Randomly cut springs in a harmonic rectangular lattice: the zero-point energy

Atoms of mass 1 on the infinite rectangular lattice have one displacement x each. A site has 2 horizontal bonds and 2 vertical bonds. A bond costs ½K(x_i − x_j)², with K = 4 (horizontal) and 1 (vertical). Independently, with probability 2/3, each horizontal bond is removed.
Bound the quantum ground-state energy per atom, e, with ħ = 1.

Bounds and ranges, including those in percent, are rounded outwards (lower ends down, upper ends up). Gaps and other percentages come from the printed bounds.

Let ξ = 1 or 0 be the factor on a horizontal bond's stiffness, so that ξ_k = ⟨ξᵏ⟩ = 1/3 for every k ≥ 1. With D the force-constant matrix in mass-weighted coordinates, e = ½ tr √D per atom. This is 1.49129 to 1.49136 if every ξ = 1, and 0.63640 to 0.63674 if every ξ = 0. It is jointly concave in the ξ's and, as a trace norm, jointly convex in their square roots. By Jensen's inequality, the uniform crystal with ξ = 1/3 gives e ≤ 1.035, and that with ξ = 1/9 = ⟨√ξ⟩² gives e ≥ 0.809. Raising one ξ lowers D^(−1/2), and with it the slope of e in any other, so e is also concave in the probability. Two pure domains thus give e ≥ 1/3 × 1.49129 + 2/3 × 0.63640 ≥ 0.921.

At most μ₀ = 1 mode per atom can have ω > 0. The moments μ_k = tr Dᵏ per atom are sums over closed walks on the springs. Staying on one has the weight K(1/m_i + 1/m_j), and stepping to another at the same atom ±K/m. Using one horizontal bond j times brings a factor ξ_j:
μ₁ = 2 + 8ξ₁ = 14/3
μ₂ = 6 + 32ξ₁ + 64ξ₂ + 32ξ₁² = 374/9
μ₃ = 20 + 144ξ₁ + 384ξ₂ + 192ξ₁² + 512ξ₃ + 768ξ₁ξ₂ = 1420/3
μ₄ = 70 + 640ξ₁ + 2048ξ₂ + 1408ξ₁² + 4096ξ₃ + 6144ξ₁ξ₂ + 4096ξ₄ + 8192ξ₁ξ₃ + 4608ξ₂² + 1024ξ₁²ξ₂ = 161890/27

Now 2e sums ω over the modes, and μ_k sums ω²ᵏ. By Hölder's inequality, e ≤ ½√(μ₀μ₁) ≤ 1.0802 and e ≥ ½√(μ₁³/μ₂) ≥ 0.7819. Polynomials that are nonnegative for ω ≥ 0 and have no odd power beyond ω, summed over the modes, do better:
(ω − 1.5)²(ω − 3.5)²(ω² + 10ω + 30.25) = ω⁶ − 34.25ω⁴ + 576.4375ω² − 1312.5ω + 833.765625 ≥ 0, so 2625e ≤ 833.765625μ₀ + 576.4375μ₁ − 34.25μ₂ + μ₃, or e ≤ 0.9806.
ω(ω − 2)²(ω − 4)²(11ω³ + 132ω² + 556ω + 864) = 11ω⁸ − 456ω⁶ + 6576ω⁴ − 47360ω² + 55296ω ≥ 0, so 110592e ≥ 47360μ₁ − 6576μ₂ + 456μ₃ − 11μ₄, or e ≥ 0.8827.

Such polynomials with n double roots need the moments up to μ_2n, and the best roots are Gauss nodes. The moments are exact, from an expansion in the fluctuations of ξ with the listed number of terms.
n | μ_2n/μ_(2n−1) | terms | e ≥ | e ≤ | gap/upper bound | seconds from n − 1 to n
2 | 12.7 | 48 | 0.8933 | 0.9802 | 8.9% | 0.002
3 | 14.0 | 214 | 0.9269 | 0.9661 | 4.1% | 0.002
4 | 14.8 | 892 | 0.9372 | 0.9597 | 2.3% | 0.005
5 | 15.3 | 3572 | 0.9441 | 0.9575 | 1.4% | 0.01
6 | 15.7 | 13984 | 0.9475 | 0.9562 | 0.91% | 0.04
8 | 16.1 | 205489 | 0.9507 | 0.9551 | 0.46% | 1
10 | 16.4 | 2921240 | 0.95214 | 0.95465 | 0.26% | 26
In all, 0.95214 ≤ e ≤ 0.95465.

The random mixture lies 3.3% to 3.7% above two pure domains. At other probabilities, with n = 9:
probability | μ₁ | μ₂ | e ≥ | e ≤ | excess over domains
0.1 | 9.2 | 118.32 | 1.41678 | 1.41794 | 0.77% to 0.87%
0.25 | 8 | 96 | 1.30151 | 1.30299 | 1.8% to 2.0%
0.5 | 6 | 62 | 1.09708 | 1.09937 | 3.1% to 3.4%
0.75 | 4 | 32 | 0.8758 | 0.8797 | 2.9% to 3.5%
0.9 | 2.8 | 15.92 | 0.7328 | 0.7385 | 1.4% to 2.4%